9 to 58 fermions held together by springs and a Gaussian core

N identical fermions move in the three-dimensional continuum at zero total momentum, with H = Σpᵢ²/2m + Σv(rᵢⱼ) over all pairs and v(r) = r² + 2 exp(−(r/0.5)²). Units are ħ = m = 1. They have four spin states. Bound the bottom E of the spectrum when these hold 4 + 3 + 1 + 1, 6 + 6 + 3 + 3 or 20 + 18 + 16 + 4 particles.

Bounds are rounded outwards (lower ones down, upper ones up), with each boson energy in the summary rounded up. Gaps come from the printed numbers.

Pairs. At zero total momentum H is the sum over pairs of ap² + v with a = 2/N (Hall–Post), so an even pair is above that operator's lowest even level, and an odd pair above its lowest odd one. Even pairs outnumber odd ones by at most Σ(column − row) over the Young diagram whose columns are the spin populations.
Stars. H is also half the sum, over each choice of a central particle, of the others moving independently around it in ap² + v with a = 1/(N − 1) (Lévy-Leblond). They must fill its levels by Pauli's rule. Let Fₙ be the sum of the lowest n states; labels such as 1p count the levels within a partial wave. A spin state with n particles then contributes [(N − n)Fₙ + nFₙ₋₁]/2.
Upper bounds come from determinants of oscillator orbitals, the lowest being exp(−r²/2s), filled in the order x, y, z, xx, xy, xz, yy, …. With Q quanta, their internal kinetic energy is (Q + (3/2)(N − 1))/2s, and their potential energy is a sum of Talmi integrals Iₖ, the means of v in the densities r²ᵏ exp(−r²/2s). As v is convex in r², any tangent α + λr² lies below it, and that solvable problem bounds E from the same side (envelope theory).

N = 4 + 3 + 1 + 1. At a = 2/9 the even and odd levels are at least 1.750 and 2.481. The diagram gives −1, so on average at least 18.5 of the 36 pairs are odd, and E ≥ 17.5 × 1.750 + 18.5 × 2.481 ≥ 76.52. At a = 1/8 the lowest states are at or above 1.474 (1s) and 1.951 (1p ×3), so E ≥ 2.5 F₄ + 5 F₃ + 1.5 F₂ + 8 F₁ = 2.5 × 7.327 + 5 × 5.376 + 1.5 × 3.425 + 8 × 1.474 ≥ 62.12. The determinant has Q = 5 and ⟨H⟩ = 8.5/s + 16I₀ + (35/2)I₁ + (5/2)I₂. At s = 0.269, I₀, I₁, … ≈ 1.1644, 1.4584, 1.9190, so ⟨H⟩ ≈ 31.60 + 48.95 and E ≤ 80.55. The tangent at r = 1.03 has α ≈ 0.15055 and λ ≈ 0.88515, so E ≥ 36α + 17√(18λ) ≥ 73.27.

N = 6 + 6 + 3 + 3. At a = 1/9 the even and odd levels are at least 1.429 and 1.864. The diagram gives −15, so at least 84 of the 153 pairs are odd, and E ≥ 69 × 1.429 + 84 × 1.864 ≥ 255.1. At a = 1/17 the lowest states are at or above 1.238 (1s), 1.491 (1p ×3) and 1.849 (1d ×5), so E ≥ 12 F₆ + 6 F₅ + 15 F₃ + 3 F₂ = 12 × 9.409 + 6 × 7.560 + 15 × 4.220 + 3 × 2.729 ≥ 229.7. The determinant has Q = 18 and ⟨H⟩ = 21.75/s + (3265/64)I₀ + (1081/16)I₁ + (383/32)I₂ + (309/16)I₃ + (201/64)I₄. At s = 0.198, I₀, I₁, … ≈ 1.0755, 1.1763, 1.4581, 1.8099, 2.1888, so ⟨H⟩ ≈ 109.85 + 193.62 and E ≤ 303.5. The tangent at r = 0.97 has α ≈ 0.2210 and λ ≈ 0.8144, so E ≥ 153α + 43.5√(36λ) ≥ 269.3.

N = 20 + 18 + 16 + 4. At a = 1/29 the even and odd levels are at least 1.127 and 1.280. The diagram gives −407, so at least 1030 of the 1653 pairs are odd, and E ≥ 623 × 1.127 + 1030 × 1.280 ≥ 2020. At a = 1/57 the lowest states are at or above 1.027 (1s), 1.104 (1p ×3), 1.236 (1d ×5), 1.407 (1f ×7), 1.518 (2s) and 1.605 (1g ×9), so E ≥ 19 F₂₀ + 10 F₁₉ + 20 F₁₈ + 9 F₁₇ + 21 F₁₆ + 8 F₁₅ + 27 F₄ + 2 F₃ = 19 × 26.701 + 10 × 25.096 + 20 × 23.491 + 9 × 21.886 + 21 × 20.368 + 8 × 18.961 + 27 × 4.339 + 2 × 3.235 ≥ 2128. The determinant has Q = 120 and ⟨H⟩ = 102.75/s + ⟨V⟩. At s = 0.119, ⟨H⟩ ≈ 863.4 + 1913.3 and E ≤ 2777. The tangent at r = 0.9 has α ≈ 0.3321 and λ ≈ 0.6867, so E ≥ 1653α + 205.5√(116λ) ≥ 2383.

Summary. The first bound puts every pair in the even level. The gap is between the best lower bound and the upper one, relative to the trial state's kinetic energy.
N | no Pauli rule | parity | stars | envelope | upper bound | gap
4 + 3 + 1 + 1 | 63.00 | 76.52 | 62.12 | 73.27 | 80.55 | 13% (parity)
6 + 6 + 3 + 3 | 218.6 | 255.1 | 229.7 | 269.3 | 303.5 | 31% (envelope)
20 + 18 + 16 + 4 | 1862 | 2020 | 2128 | 2383 | 2777 | 46% (envelope)
Subtracting the energy of a Gaussian state of as many bosons proves that antisymmetry costs at least 76.52 − 63.89 = 12.63 for N = 9, 269.3 − 224.6 = 44.7 for N = 18 and 2383 − 1994 = 389 for N = 58.